Building a superpotential for the Debye-screened Cornell potential for bottomonium, one function at a time

In the continuum in three dimensions, H = −0.2∇² + V(r), in GeV and GeV⁻¹, for two quarks of mass 5, with V(r) = −0.5e^(−0.2r)/r + (1 − e^(−0.2r)). Bound the lowest level E with ℓ = 0 and with ℓ = 1 by factorizing H. Errors are relative to the binding energy below V(∞) = 1.

Bounds are rounded outwards (lower ones down, upper ones up). Errors come from the printed numbers, unless stated otherwise.

For ℓ = 0 and any φ(r), let A = d/dr − 1/r + φ. On reduced radial functions H = 0.2A†A + L, where L = V + 0.2(φ′ + 2φ/r − φ²), so E ≥ inf L (Barta), as A†A ≥ 0. If the solution of Au = 0 has a finite norm and energy, it gives the upper bound ⟨L⟩. Maximizing inf L is a convex problem. Of 27 candidate terms, each step adds the one that does best and can be rounded and proved in interval arithmetic, with near ties going to the shorter formula. A few of the others, picked by rank, are compared with it, using unrounded and uncertified optima. The tables give each step's bounds, L at a few radii, and the time to round and prove the lower bound. Errors are measured from the middle of the node count's interval.

1. Alone, a constant leaves an error of 4.8%. Using 1/(2 + r) instead would make it 3.3 times as large, and using e^(−0.5r) instead would make it 4.1 times as large. With φ = 1.4, L = 0.56/r + 0.608 − 0.5e^(−0.2r)/r − e^(−0.2r) ≥ −0.085, tightest at r ≈ 0.60. Here u = r exp(−1.4r).
2. Adding r/√(4 + r²) removes 94% of the error. That gain would be 98% as large with e^(−0.5r), 76% with r e^(−0.25r²) and under 1% with 1/r. With φ = 1.254 + 0.531r/√(4 + r²), L = 0.5016/r + 0.6854968 − 0.5e^(−0.2r)/r − e^(−0.2r) + 0.3186/√(4 + r²) − 0.2663496r/√(4 + r²) − 0.0563922r²/(4 + r²) − 0.1062r²/(4 + r²)^(3/2) ≥ −0.0385, tightest at r ≈ 0.23 and 1.1. Here u = r exp(−1.254r − 0.531√(4 + r²)).
3. Adding r e^(−0.25r²) removes 76% of the error. That gain would be 71% as large with r/(4 + r²), 20% with e^(−r) and under 1% with 1/r. With φ = 1.26 + 0.67r/√(4 + r²) − 0.0766r e^(−0.25r²), φ′ = 2.68/(4 + r²)^(3/2) + 0.0383(r² − 2)e^(−0.25r²) and L ≥ −0.03643, tightest at r ≈ 0.43 and 1.5.
4. Adding r/√(0.25 + r²) removes 88% of the error. That gain would be 98% as large with r e^(−2r). With φ = 1.2516 + 0.676r/√(4 + r²) − 0.0876r e^(−0.25r²) + 0.01508r/√(0.25 + r²), φ′ = 2.704/(4 + r²)^(3/2) + 0.0438(r² − 2)e^(−0.25r²) + 0.03016/(1 + 4r²)^(3/2) and L ≥ −0.035848, tightest at r ≈ 0.27, 0.55 and 2.0.

A validated node count gives −0.03576680 < E < −0.03576679.
step | lower | error | upper | error | L(0.1) | L(0.45) | L(0.89) | L(1.5) | L(3) | time
1 | −0.085 | 4.8% | −0.0308 | 0.48% | 0.327 | −0.077 | −0.070 | −0.006 | 0.154 | 5 ms
2 | −0.0385 | 0.26% | −0.03565 | 0.011% | −0.0342 | −0.0375 | −0.0381 | −0.0358 | 0.0197 | 40 ms
3 | −0.03643 | 0.064% | −0.0357643 | 0.00024% | −0.0170 | −0.03642 | −0.03604 | −0.03640 | −0.02724 | 70 ms
4 | −0.035848 | 0.0078% | −0.03576585 | 0.000091% | −0.03470 | −0.035844 | −0.035846 | −0.035788 | −0.03098 | 0.2 s

Refitting without one term multiplies the final unrounded error by ∞ (a constant), 160 (r/√(4 + r²)), 33 (r e^(−0.25r²)) and 8.3 (r/√(0.25 + r²)). At step 4 the dual optimum (uncertified), the lowest-energy distribution that these terms can't rule out, puts probabilities 0.15, 0.09, 0.60 and 0.16 at r ≈ 0.248, 0.553, 0.943 and 2.01. Its ⟨r⟩ ≈ 0.974 and ⟨V⟩ ≈ −0.478 compare with the true 0.973 and −0.479.

For ℓ = 1, L = V + 0.2(φ′ + 4φ/r − φ²).

1. Alone, a constant leaves an error of 6.7%. Using 1/(5 + r) instead would make it 1.9 times as large, and using e^(−0.2r) instead would make it 2.1 times as large. With φ = 1.1, L = 0.88/r + 0.758 − 0.5e^(−0.2r)/r − e^(−0.2r) ≥ 0.354, tightest at r ≈ 1.7. Here u = r² exp(−1.1r).
2. Adding r/(25 + r²) removes 94% of the error. That gain would be 94% as large with r e^(−0.04r²). With φ = 0.67 + 6.8r/(25 + r²), L = 0.536/r + 0.91022 − 0.5e^(−0.2r)/r − e^(−0.2r) + 6.8/(25 + r²) − 1.8224r/(25 + r²) − 11.968r²/(25 + r²)² ≥ 0.3918, tightest at r ≈ 0.93 and 2.3. Here u = r² (25 + r²)^(−3.4) exp(−0.67r).
3. Adding r e^(−0.04r²) removes 68% of the error. That gain would be 98% as large with 1/(5 + r). With φ = 0.673 + 12.6r/(25 + r²) − 0.2317r e^(−0.04r²), φ′ = −12.6(5 + r)(r − 5)/(25 + r²)² + 0.009268(2r² − 25)e^(−0.04r²) and L ≥ 0.39353, tightest at r ≈ 1.0 and 2.4.

A validated node count gives 0.39433062 < E < 0.39433064.
step | lower | error | upper | error | L(0.5) | L(1.3) | L(2) | L(2.9) | L(5) | time
1 | 0.354 | 6.7% | 0.4007 | 1.1% | 0.708 | 0.367 | 0.360 | 0.405 | 0.529 | 7 ms
2 | 0.3918 | 0.42% | 0.39454 | 0.035% | 0.4011 | 0.3925 | 0.3922 | 0.3938 | 0.4468 | 30 ms
3 | 0.39353 | 0.13% | 0.3943341 | 0.00057% | 0.4052 | 0.39389 | 0.39385 | 0.39402 | 0.39937 | 70 ms

At step 3 the dual optimum (uncertified), the lowest-energy distribution that these terms can't rule out, puts probabilities 0.3021, 0.6879 and 0.0100 at r ≈ 1.036, 2.467 and 6.896. Its ⟨r⟩ ≈ 2.08 and ⟨V⟩ ≈ 0.128 compare with the true 2.08 and 0.128.

These factorizations alone put the excitation energy between 0.42929 and 0.43019.